Consistent marginals for a spin-½ Heisenberg strip with four sites, one square and one pendant spin per cell

Each cell n ∈ ℤ has spins aₙ, bₙ, cₙ and dₙ of length ½ (ħ = 1), and

H = Σₙ [−2 aₙ·bₙ + aₙ·cₙ + dₙ·aₙ₊₁ + aₙ·aₙ₊₁ + cₙ·dₙ].

Bound the ground-state energy per cell, e, by requiring a cluster's density matrix to look translation invariant.

Gaps and percentages come from the printed, rounded numbers.

On the consecutive sites c₁, d₁, a₂, b₂, c₂, d₂, a₃ (written c₁…a₃), sharing each term equally among its copies gives

K = −2 a₂·b₂ + a₂·c₂ + (1/2) (d₁·a₂ + d₂·a₃ + c₁·d₁ + c₂·d₂) + a₂·a₃,

whose translates add up to H. The sectors of K begin at −2.23363 for total spin ½ (14 multiplets), −1.719 for 3/2 (14), −1.006 for 5/2 (6) and 0.5 for 7/2 (1). So e ≥ −2.2337 (bounds are verified and rounded outwards). Averaged over translations, the true state has the same reduced density matrix (marginal) on c₁d₁a₂ and c₂d₂a₃, and minimizing ⟨K⟩ under that condition raises the bound to −2.1572. To see what matters, each row below requires one more operator to have the same mean on all its copies in the cluster. Each was picked for its gain and simplicity, from up to 13 tried at that step.

operator | copies' means in the previous optimal density matrix | e ≥ | part of the full gain so far
dₙ·aₙ₊₁ | −0.17, −0.47 | −2.1725 | 80%
cₙ·aₙ₊₁ | 0.200, 0.227 | −2.1572 | 100%

The multipliers of these conditions add terms that cancel between translates. Rounded, they give the certificate

K′ = −2 a₂·b₂ + a₂·c₂ + 0.5 d₁·a₂ + 0.5 d₂·a₃ + a₂·a₃ + 0.5 c₁·d₁ + 0.5 c₂·d₂ − 1.2 c₁·a₂ + 1.2 c₂·a₃.

The sectors of K′ begin at −2.15745 for total spin ½, −2.148 for 3/2, −1.45 for 5/2 and 0.5 for 7/2. So e ≥ −2.1575. The last row's −2.1572 uses the multipliers before rounding, in a separate certificate.

Matrix-product states of bond dimension χ give e ≤ −1.865 (χ = 2), −1.957 (χ = 4), −1.971 (χ = 8), −1.978 (χ = 16) and −1.979 (χ = 32). The best product state found has −1.500, so the correlation energy is about 0.479. The table's three lower bounds impose no condition, equal means for the terms of H, and equal marginals. The gap from the third to −1.979 is given relative to the correlation energy.

best cluster tried of each length | states | no condition | terms of H | marginals | gap | time
a₁…a₂ | 32 | −2.302 | −2.302 | −2.302 | 67% | 0.05 s
d₁…a₃ | 64 | −2.267 | −2.265 | −2.265 | 60% | 0.03 s
c₁…a₃ | 128 | −2.2337 | −2.172 | −2.1572 | 37% | 0.04 s
a₁…d₂ | 256 | −2.236 | −2.170 | −2.152 | 36% | 0.1 s
a₁…a₃ | 512 | −2.121 | −2.078 | −2.054 | 16% | 0.2 s
a₁…b₃ | 1024 | −2.083 | −2.058 | −2.018 | 8.1% | 0.4 s
a₁…c₃ | 2048 | −2.092 | −2.057 | −2.016 | 7.7% | 1 s
a₁…d₃ | 4096 | −2.074 | −2.039 | −2.009 | 6.3% | 7 s

Hence −2.009 ≤ e ≤ −1.979. The lower bound comes from the marginals on a₁…d₃, by a separate certificate that is not printed. On a₁…d₃, operators outside H close 50% of the gap left at −2.039.

uncertified mean | optimum on 7 spins | on 12 | trial state
aₙ·bₙ | 0.231 | 0.239 | 0.239
aₙ·cₙ | −0.325 | −0.329 | −0.332
dₙ·aₙ₊₁ | −0.310 | −0.334 | −0.332
aₙ·aₙ₊₁ | −0.473 | −0.319 | −0.295
cₙ·dₙ | −0.587 | −0.548 | −0.543
cₙ·aₙ₊₁ | 0.217 | 0.220 | 0.212

The optimum has entropy 1.05 bits on c₁…a₃ but 1.37 on c₁d₁a₂, a drop that no translation-invariant state can have. On a₁…d₃ the drop is 0.47 bits.

With coefficient g on O = aₙ·cₙ + dₙ·aₙ₊₁ + aₙ·aₙ₊₁ + cₙ·dₙ, equal marginals within a₁…c₃ and freshly optimized trial states with χ ≤ 16 give:

g | e ≥ | e ≤ | product state | gap | ⟨O⟩ at the optimum | in the trial state
0.25 | −0.8738 | −0.8647 | −0.7500 | 7.9% | −1.503 | −1.468
0.5 | −1.252 | −1.233 | −1.000 | 8.2% | −1.517 | −1.481
1 | −2.016 | −1.978 | −1.500 | 7.9% | −1.540 | −1.500
1.5 | −2.791 | −2.732 | −2.000 | 8.1% | −1.558 | −1.514
2 | −3.574 | −3.491 | −2.500 | 8.4% | −1.572 | −1.523